A renormalized lower bound for the spin-1 Heisenberg chain with a Dzyaloshinskii–Moriya term

Each site n ∈ ℤ has a spin Sₙ of length 1 (ħ = 1), and

H = Σₙ [Sₙ·Sₙ₊₁ + 0.25 (SᶻₙSˣₙ₊₁ − SˣₙSᶻₙ₊₁)].

Bound the ground-state energy per site, e, by consistent marginals that a matrix-product tensor compresses.

Bounds are rounded outwards (lower ones down, upper ones up). Gaps come from the printed numbers.

Turning every second spin by π about y makes the summand −SˣₙSˣₙ₊₁ + SʸₙSʸₙ₊₁ − SᶻₙSᶻₙ₊₁ − 0.25 SᶻₙSˣₙ₊₁ + 0.25 SˣₙSᶻₙ₊₁, and all below is in that frame. Take the matrix-product state with A(+) = [[7, 3], [2, 1]], A(0) = [[−4, 4], [4, 3]] and A(−) = [[1, −2], [−3, 5]]. On the entries 11, 12, 22 of a symmetric M, its transfer map M → ΣAMAᵀ is [[66, 6, 29], [−5, 28, 5], [29, −2, 35]], with leading eigenvalue 83.26. Contracting with the left and right fixed points [[0.621, 0.027], [0.027, 0.379]] and [[0.624, −0.022], [−0.022, 0.376]] (shown rounded) gives ⟨SˣₙSˣₙ₊₁⟩ = 0.4591, ⟨SʸₙSʸₙ₊₁⟩ = −0.4170, ⟨SᶻₙSᶻₙ₊₁⟩ = 0.4361, ⟨SᶻₙSˣₙ₊₁⟩ = 0.0413 and ⟨SˣₙSᶻₙ₊₁⟩ = −0.1415, so e ≤ −1.357. Bond dimension χ = 48 gives e ≤ −1.430. The best product state found has −1.031, which puts the correlation energy at about 0.399. Gaps to −1.430, in brackets below, are fractions of that.

Minimizing the energy over density matrices of a window whose left and right marginals agree gives e ≥ −2.042 on 2 sites (153%), −1.532 on 3 (26%), −1.531 on 4 (25%) and −1.466 on 5 (9.0%), the last in 9 s.

Beyond four sites, keep only ω = (1⊗W⊗1)ρ(1⊗W⊗1)ᵀ, of side 9χ², where W sends the inner spins to the product of their matrices: ++ → [[55, 24], [16, 7]], +0 → [[−16, 37], [−4, 11]], +− → [[−2, 1], [−1, 1]], 0+ → [[−20, −8], [34, 15]], 00 → [[32, −4], [−4, 25]], 0− → [[−16, 28], [−5, 7]], −+ → [[3, 1], [−11, −4]], −0 → [[−12, −2], [32, 3]], −− → [[7, −12], [−18, 31]], and so on. If R and L multiply in one more spin's matrix on the right and on the left, the next length's ω′ ⪰ 0 has tr_right ω′ = (1⊗R)ω(1⊗R)ᵀ and tr_left ω′ = (L⊗1)ω(L⊗1)ᵀ. The true state meets all these conditions whatever the tensor, so each entry below is a lower bound on e. A column ends when it stalls, closes the gap or grows costly.

sites | side of ρ | the tensor above | a χ = 3 tensor with energy −1.379
6 | 729 | −1.468 (9.5%), 0.4 s | −1.467 (9.3%), 2 s
8 | 6561 | −1.459 (7.3%), 0.6 s | −1.453 (5.8%), 5 s
12 | 3¹² | −1.458 (7.0%), 0.9 s | −1.450 (5.0%), 10 s
16 | 3¹⁶ | −1.458 (7.0%), 1 s | −1.450 (5.0%), 16 s

Compression leaves a gap of 0.020 at best in this table, 1.8 times smaller than the 0.036 of five full sites. A random χ = 2 tensor gives −1.517 (22%) on 12 sites. Altogether −1.450 ≤ e ≤ −1.430. The lower bound comes from the table's entry for 16 sites and χ = 3, and the upper from the state with χ = 48, by separate certificates that are not printed.

uncertified mean, in the turned frame | optimum on 16 sites, χ = 3 | a trial state of large χ
SˣₙSˣₙ₊₁ | 0.4712 | 0.4616
SʸₙSʸₙ₊₁ | −0.4496 | −0.4496
SᶻₙSᶻₙ₊₁ | 0.4704 | 0.4616
SᶻₙSˣₙ₊₁ | 0.1154 | 0.1154
SˣₙSᶻₙ₊₁ | −0.1168 | −0.1154